Second-order perturbation theory made rigorous: a lower bound on the ²D energy of Mn¹⁸⁺

In Mn¹⁸⁺, N = 7 electrons move around a fixed nucleus of charge Z = 25. In atomic units their nonrelativistic Hamiltonian is H = Σ h_i + Σ 1/r_ij, with h = −½∇² − Z/r and the second sum over the 21 pairs. We bound E, the lowest energy with total spin S = 1/2, orbital angular momentum L = 2 and even parity, in the continuum and not just in a basis set. H conserves those and the z components of S and L, so we fix them all. States and levels of H always mean those of this sector. Working is shown rounded, but the final bounds have been verified in interval arithmetic from the exact integrals. Bounds on E are rounded outwards, and the windows between them come from the printed numbers. Some other working uses unrounded values, so its last digits may not match, and a number printed as zero may only be small.

Shells and pairs
The levels of h are −Z²/2n², which is −312.5 for the K shell (1s) and −78.125 for the L shell (2s and 2p). Call everything orthogonal to them external, or X. There h ≥ −Z²/18 = −34.7. The lowest occupation of the shells is K²L⁵, with a one-electron energy of −(13/8)Z² = −1015.625. Its only ²D term comes from the configuration 1s² 2s 2p⁴. Call it Φ. Here are the hydrogenic pair states ψ, with the mean number of pairs that Φ has in each. The last column is the squared norm of the part of ψ/r₁₂ in which both electrons are external.
pair | number | ⟨r₁₂⟩ | ⟨1/r₁₂⟩ | both external
1s² ¹S | 1 | 0.08750 | 15.62 | 120
1s2s ¹S | 1/2 | 0.2468 | 5.796 | 22.7
1s2s ³S | 3/2 | 0.2505 | 4.698 | 0.618
1s2p ¹P° | 2 | 0.2043 | 6.497 | 11.8
1s2p ³P° | 6 | 0.2153 | 5.643 | 2.74
2s² ¹S | 0 | 0.3386 | 3.760 | –
2s2p ¹P° | 1 | 0.2691 | 4.785 | 8.02
2s2p ³P° | 3 | 0.3563 | 3.320 | 0.995
2p² ¹S | 1/3 | 0.2733 | 5.420 | 20.5
2p² ³P | 3 | 0.2888 | 4.102 | 2.25
2p² ¹D | 8/3 | 0.2826 | 4.629 | 8.03
The pairs 2s² ¹S and 2p² ¹S have the same symmetry. The element between them is 0.07551 for r₁₂.

The upper bound
Summed over the pairs, the repulsion is 15.62 + (1/2)·5.796 + (3/2)·4.698 + 2·6.497 + 6·5.643 + 4.785 + 3·3.320 + (1/3)·5.420 + 3·4.102 + (8/3)·4.629 = 113.6, so the hydrogenic state has the energy −902.0. With Z − q in place of Z in its orbitals, it has −(13/8)(Z² − q²) + 4.545(Z − q). That is least at q = 1.40, and gives E ≤ −905.1. Hydrogenic orbitals with the separate charges 24.6 for 1s, 23.2 for 2s and 22 for 2p, made orthogonal in order of n, give E ≤ −907.3.

Floors under the other states
Bazley's inequality says that 1/r₁₂ ≥ Π(Π r₁₂ Π)⁻¹Π for any projector Π on pair states. For each pair we may choose Π according to where the other electrons are, since that commutes with everything that acts on the pair. Take Π to project on the KK, KL or LL pair states, whichever makes the number of K electrons 2. The resulting Hamiltonian conserves the occupation of the shells. With two K electrons, each pair within the K and L shells keeps a repulsion of 1/⟨r₁₂⟩. The exception is 2s² ¹S with 2p² ¹S, whose 2 × 2 matrix has to be inverted. That gives them 3.147 and 3.899, with −0.8696 between them. All other pairs keep nothing.

In K²L⁴X, the K and L electrons must have spin 0 or 1. Of such terms, 1s² 2s² 2p² with 1s² 2p⁴ ³P keeps the least repulsion, 11.43 + 4.052 + 3·3.993 + 4.894 + 3·4.646 + 3.147 + 3.717 + 3·2.807 + 3.463 = 65.0 in 1s² 2s² 2p², likewise 70.1 in 1s² 2p⁴, and −0.5 between them. The lower eigenvalue of that matrix is 65.0. In the same way, each other occupation that occurs in the sector has a floor under its energy.
occupation | one-electron energy ≥ | lowest term | repulsion kept | floor
K²L⁴X | −972.2 | 1s² 2s² 2p² with 1s² 2p⁴ ³P | 65.0 | −907.2
K²L³X² | −928.8 | 1s² 2s² 2p with 1s² 2p³ ²P° | 46.0 | −882.8
KL⁶ | −781.2 | – | 0 | −781.2
KL⁵X | −737.8 | – | 0 | −737.8
KL⁴X² | −694.4 | – | 0 | −694.4
L⁶X | −503.5 | – | 0 | −503.5
L⁵X² | −460.1 | – | 0 | −460.1
Of the remaining occupations that symmetry doesn't rule out, K²L²X³ has the lowest floor, −855.0.
Φ itself keeps a repulsion of 90.4, for an energy of −925.3. So far, then, E ≥ −925.3.

Treating Φ exactly
We needn't give up any repulsion in Φ. Let μ = ⟨Φ|H|Φ⟩ = −902.0, and let R = (H − μ)Φ be the residual. Divide the states orthogonal to Φ into parts, such that H is at least the operator that equals μ + g_c on part c, and let w_c be the squared norm of R in that part. For a state aΦ + Σ χ_c, completing the square in each χ_c gives
⟨H − μ + x⟩ ≥ x|a|² + Σ [2 Re(a⟨χ_c|R⟩) + (x + g_c)|χ_c|²] ≥ [x − Σ w_c/(x + g_c)]|a|².
So E ≥ μ − x whenever every x + g_c is positive and x ≥ Σ w_c/(x + g_c). This is the Feshbach–Schur, or Löwdin, bound. Each gap g_c is a floor less μ.

Since Φ is an eigenstate of Σ h_i, R is just the part of (Σ 1/r_ij)Φ that is orthogonal to Φ. Its weight in K²L³X² is 8.02 + 3·0.995 + (1/3)·20.5 + 3·2.25 + (8/3)·8.03 = 46.0. Its weight in K²L⁴X can be estimated from the spherical mean Y(r) of the potential that an outer electron feels from the others. The external part of Y times its orbital has a squared norm of ⟨Y²⟩ less the part within K and L, which is 833.4 − 741.5 = 91.9 for 2s and 976.7 − 889.0 = 87.8 for 2p. That adds up to 443 over the outer electrons, and with exchange and the other moves it is 377. Its whole squared norm is the variance σ² = 674, and the lowest gap is g = −5.2. Temple's inequality needs a gap g well above zero, and is of no use here. Our inequality with a single part needs x(x − 5.2) = 674, or x = 28.7. But not all of R lies at the lowest floor. With one part for each occupation, x = 23.1:
part | weight w | gap g | w/(x + g)
K²L⁴X | 377 | −5.2 | 21.1
K²L³X² | 46.0 | 19.2 | 1.1
KL⁶ | 15.6 | 120.8 | 0.1
KL⁵X | 61.1 | 164.2 | 0.3
KL⁴X² | 52.3 | 207.6 | 0.2
L⁶X | 3.11 | 398.5 | 0.0
L⁵X² | 120 | 441.9 | 0.3

Step 1
We can divide a part further by the hydrogenic shell n of its external electrons, counting the continuum as n = ∞. Beyond shell n, each has h ≥ −Z²/2(n + 1)². At each step we try separating the next shell wherever we can, as far as n = 4 for one external electron and n = 3 for two.

Fixing the angular momentum l of a lone external electron fixes the parity of the others and limits their L, which can rule out their lowest term. In each part of K²L⁴X that isn't yet divided by l, we try separating the l with the most weight among those that would raise the floor.

The Hamiltonian H′ behind the floors discards D = H − H′ ≥ 0, whose mean in Φ is Δ = 113.6 − 90.4 = 23.3. With P = |Φ⟩⟨Φ|, our bound amounts to dropping (1 − P)D(1 − P). If we drop (1 − τP)D(1 − τP) instead, R is multiplied by τ, and Φ loses (1 − τ)²Δ. Writing s = Σ w_c/(x + g_c), the condition becomes x ≥ (1 − τ)²Δ + τ²s, which at the best τ is x ≥ sΔ/(s + Δ).

Of the seven divisions that we try, we list the best two.
try | x falls by
separate n = 3 in K²L⁴X | 3.5
separate l = 1 in K²L⁴X | 0.9
use the discarded repulsion | 8.2
So we use the discarded repulsion. Then x = 14.9, with s = 41.3.

Step 2
Of the seven divisions that we try, we list the best three.
try | x falls by
separate n = 3 in K²L⁴X | 1.8
separate l = 1 in K²L⁴X | 0.5
separate n = 3 in K²L³X² | 0.0
So we separate n = 3 in K²L⁴X. Then x = 13.1, with:
part | weight w | gap g | w/(x + g)
K²L⁴X with n = 3 for X | 132 | −5.2 | 16.8
K²L⁴X with n ≥ 4 for X | 245 | 10.0 | 10.6

Step 3
The floors don't need any repulsion in Φ. So where Π would put a pair's electron back in the L shell to make K²L⁵, we can instead project on pairs with that electron in shell n = 3. The largest eigenvalue of r₁₂ is under 13.62/Z with a K partner and 16.81/Z with an L partner, so that shell's floor in K²L⁴X rises by 25(2/13.62 + 4/16.81) = 9.6. But Φ then keeps only its KK repulsion, so Δ grows to 102.2.

Of the eight divisions that we try, we list the best three.
try | x falls by
separate l = 1 in K²L⁴X with n = 3 for X | 0.4
separate n = 4 in K²L⁴X | 0.3
separate l = 1 in K²L⁴X with n ≥ 4 for X | 0.1
let the n = 3 electron of K²L⁴X feel the repulsion | −2.5
So we separate l = 1 in K²L⁴X with n = 3 for X, for which the lowest term is 1s² 2s 2p³ ³D°. Then x = 12.7, with:
part | weight w | gap g | w/(x + g)
K²L⁴X with l = 1 and n = 3 for X | 110 | −3.2 | 11.6
K²L⁴X with l ≠ 1 and n = 3 for X | 22.0 | −5.2 | 3.0

Step 4
Of the seven divisions that we try, we list the best three.
try | x falls by
separate n = 4 in K²L⁴X | 0.3
separate l = 1 in K²L⁴X with n ≥ 4 for X | 0.1
separate n = 3 in K²L³X² | 0.1
let the n = 3 electron of K²L⁴X feel the repulsion | −2.7
So we separate n = 4 in K²L⁴X. Then x = 12.3, with:
part | weight w | gap g | w/(x + g)
K²L⁴X with n = 4 for X | 36.9 | 10.0 | 1.7
K²L⁴X with n ≥ 5 for X | 208 | 17.0 | 7.1

Step 5
Of the seven divisions that we try, we list the best three.
try | x falls by
separate l = 1 in K²L⁴X with n = 4 for X | 0.0
separate l = 1 in K²L⁴X with n ≥ 5 for X | 0.1
separate n = 3 in K²L³X² | 0.1
let the n = 3 electron of K²L⁴X feel the repulsion | −2.1
We keep a try only if it lowers x by at least 0.2, before rounding. Here none does, so we stop.

The proof
Take x = 12.4. The lowest gap of any state is −5.2, so every x + g_c is positive, and Σ w_c/(x + g_c) = 110.09/9.2476 + 21.973/7.1669 + 36.852/22.358 + 207.70/29.389 + 46.003/31.558 + 15.604/133.15 + 61.055/176.55 + 52.328/219.96 + 3.1114/410.93 + 119.74/454.33 = 26.12. With Δ = 23.25, that makes sΔ/(s + Δ) = 12.30 ≤ x. So E ≥ μ − 12.4, with μ ≥ −902.1.

Result
−914.5 ≤ E ≤ −907.3. The window of 7.2 is 6.3% of the hydrogenic state's repulsion, where Bazley's inequality alone left 18.0.